Lower bounds from smaller clusters, for t K⁺ π⁻ μ⁻

Four point charges move in continuous three-dimensional space, with H = Σ pᵢ²/2mᵢ + Σᵢ<ⱼ qᵢqⱼ/rᵢⱼ and ħ = 1. Particles 1 to 4 are t, K⁺, π⁻, μ⁻, with charges +1, +1, −1, −1 and masses 26.58, 4.672, 1.321, 1 in muon masses, so that energies are in muonic hartree. Only Coulomb forces act, and nothing decays. E is the bottom of the spectrum, at zero total momentum. Labels such as 13 name groups of particles. Bound E by splitting H.

Bounds are rounded outwards (lower ones down, upper ones up). Gaps, and percentages of them, come from the printed numbers.

If H is split into pieces, E is at least the sum of their ground energies. An attraction −g/r with kinetic energy νk²/2, where the momentum k is conjugate to the separation, has the ground energy −g²/(2ν). An isolated pair has ν = 1/mᵢ + 1/mⱼ:
attracting pairs | g | ν | energy alone
13 | 1 | 1/26.58 + 1/1.321 | −0.6292
14 | 1 | 1/26.58 + 1 | −0.4819
23 | 1 | 1/4.672 + 1/1.321 | −0.5149
24 | 1 | 1/4.672 + 1 | −0.4118

Drop the repulsions (12, 34) and divide each particle's kinetic energy equally among its attractions. Rounded down, the pairs get ν₁₃ = 0.3973; ν₁₄ = 0.5188; ν₂₃ = 0.4855; ν₂₄ = 0.6070, so E ≥ −½[1/0.3973 + 1/0.5188 + 1/0.4855 + 1/0.6070] ≥ −4.0759. Better, particle 1 gives 0.88 to 13 and 0.12 to 14; 2 gives all to 23; 3 gives 0.62 to 13 and 0.38 to 23; 4 gives 0.5 to 14 and 0.5 to 24. Then ν₁₃ = 0.5024; ν₁₄ = 0.5045; ν₂₃ = 0.5017; ν₂₄ = 0.5, and E ≥ −½[1/0.5024 + 1/0.5045 + 1/0.5017 + 1/0.5] ≥ −3.9830.

At zero total momentum p₁ can be eliminated, and any combination Σcₙpₙ with cⱼ − cᵢ = 1 (and c₁ = 0) is conjugate to the separation of i and j. A semidefinite program picks
k₁₃ = 0.278p₂ + p₃ + 0.127p₄, ν₁₃ = 0.567
k₁₄ = 0.205p₂ + 0.09p₃ + p₄, ν₁₄ = 0.672
k₂₃ = −0.417p₂ + 0.583p₃ − 0.131p₄, ν₂₃ = 0.63
k₂₄ = −0.311p₂ − 0.093p₃ + 0.689p₄, ν₂₄ = 0.722
To three decimals, Σνk² is 0.251p₂² + 0.793p₃² + 1.035p₄² + 0.075p₂·p₃ + 0.075p₂·p₄ + 0.076p₃·p₄, and twice the kinetic energy is 0.252p₂² + 0.795p₃² + 1.038p₄² + 0.075p₂·p₃ + 0.075p₂·p₄ + 0.075p₃·p₄. Unrounded, the latter minus the former is positive semidefinite. So E ≥ −½[1/0.567 + 1/0.672 + 1/0.63 + 1/0.722] ≥ −3.1121.

A triple can also keep part of a repulsion. Each takes a positive part of the kinetic form, which fixes its three ν (rounded here, with their shares of the isolated values; the rest of each is spent in triples that lack that pair). Its energy is at least inf (hφ)/φ for its Hamiltonian h and any φ > 0 (Barta). Here log φ is a polynomial of 255 terms in compactified distances, and Bernstein expansions verify the infimum. With optimized shares:
134: potential −0.45/r₁₃ − 0.5/r₁₄ + 0.51/r₃₄, with ν₁₃ = 0.2942 (37%), ν₁₄ = 0.3595 (35%), ν₃₄ = 0.3598 (20%). Its pair 14 alone would have −0.3477, and the triple is above −0.35161.
234: potential −0.4/r₂₃ − 0.44/r₂₄ + 0.49/r₃₄, with ν₂₃ = 0.3080 (32%), ν₂₄ = 0.3727 (31%), ν₃₄ = 0.0385 (2.2%). Its pair 24 alone would have −0.2597, and the triple is above −0.26190.
123: potential −0.55/r₁₃ − 0.6/r₂₃ + 0.59/r₁₂, with ν₁₃ = 0.4636 (58%), ν₂₃ = 0.5462 (56%), ν₁₂ = 0.0149 (5.9%). Its pair 23 alone would have −0.3295, and the triple is above −0.37428.
124: potential −0.5/r₁₄ − 0.56/r₂₄ + 0.41/r₁₂, with ν₁₄ = 0.6068 (58%), ν₂₄ = 0.6748 (56%), ν₁₂ = 0.0084 (3.3%). Its pair 24 alone would have −0.2324, and the triple is above −0.31191.
So E ≥ −0.35161 − 0.26190 − 0.37428 − 0.31191 ≥ −1.2997.

Alternatively, keep all six forces. At each distance R of its nuclei, a hydrogen molecule's electrons lie above the clamped curve W(R), which includes 1/R and is bounded below separately. Let −ε(s) be the resulting lower bound on the nuclear motion sk²/2 + W, so that ε(0) = 1.1746. Let 3 and 4 play the molecule's electrons, with an inverse mass of at least a = 0.757, and keep only the relative motion of 1 and 2, whose inverse masses, rounded down, add up to ν = 0.25162. Scaling gives s = ν/a ≥ 0.33, and E ≥ −ε/a = −1.0380/0.757 ≥ −1.3713. Better, give a share θ of the whole potential to this molecule, with a = 0.757, and the rest to a second, of opposite charges, in which 1 and 2 play the electrons, with inverse mass b = 0.03762. What is left lets the nuclei vibrate with s = (0.25162 − 2b)/a ≥ 0.23 and (1.757 − 2a)/b ≥ 6.4. So E ≥ −1.0547θ²/a − 1.0118(1 − θ)²/b, whose maximum, near θ = 0.951, is at least −1.3247. The value ε = 1.0118 isn't set by the well, but is all that is proved about W beyond R = 170.

From above, 200 correlated Gaussians give E ≤ −1.0913, in ball arithmetic. Relative to that energy:
pieces | E ≥ | gap | seconds
pairs, equal shares | −4.0759 | 273% | –
pairs, tuned shares | −3.9830 | 265% | –
pairs, mixed momenta | −3.1121 | 185% | 0.04
triples | −1.2997 | 19% | 74
one hydrogen molecule | −1.3713 | 26% | –
two hydrogen molecules | −1.3247 | 21% | –
Thus −1.2997 ≤ E ≤ −1.0913, from the row for triples. Triples close 90% of the gap that pairs leave.

The rest is uncertified. The triples' own trial energies add up to −1.2912, so up to about 4.1% of their gap comes from bounding them, and the rest from the splitting. With the repulsions dropped, the best triples would give about −2.97. In the Gaussian state the repulsion is 0.549 (12) and 0.493 (34), or 52% of the pairs' gap of 2.0208. Each triple's mean in that state exceeds its bound. The last column is the loss, relative to |E|, of the best splitting without that triple and its copies.
triple | mean | excess, over all copies | loss without it
134 | −0.28207 | 0.06954 | 18%
234 | −0.18526 | 0.07664 | 16%
123 | −0.34567 | 0.02861 | 40%
124 | −0.27833 | 0.03358 | 25%

The relaxations' optimal ⟨1/r⟩, beside the Gaussian state's:
pairs | coupling | pairs' optimum | triples' optimum | Gaussians
12 | +1 | dropped | 0.51 | 0.549
13 | −1 | 1.76 | 1.0 | 1.03
14 | −1 | 1.49 | 0.80 | 0.720
23 | −1 | 1.59 | 0.82 | 0.750
24 | −1 | 1.39 | 0.77 | 0.723
34 | +1 | dropped | 0.30 | 0.493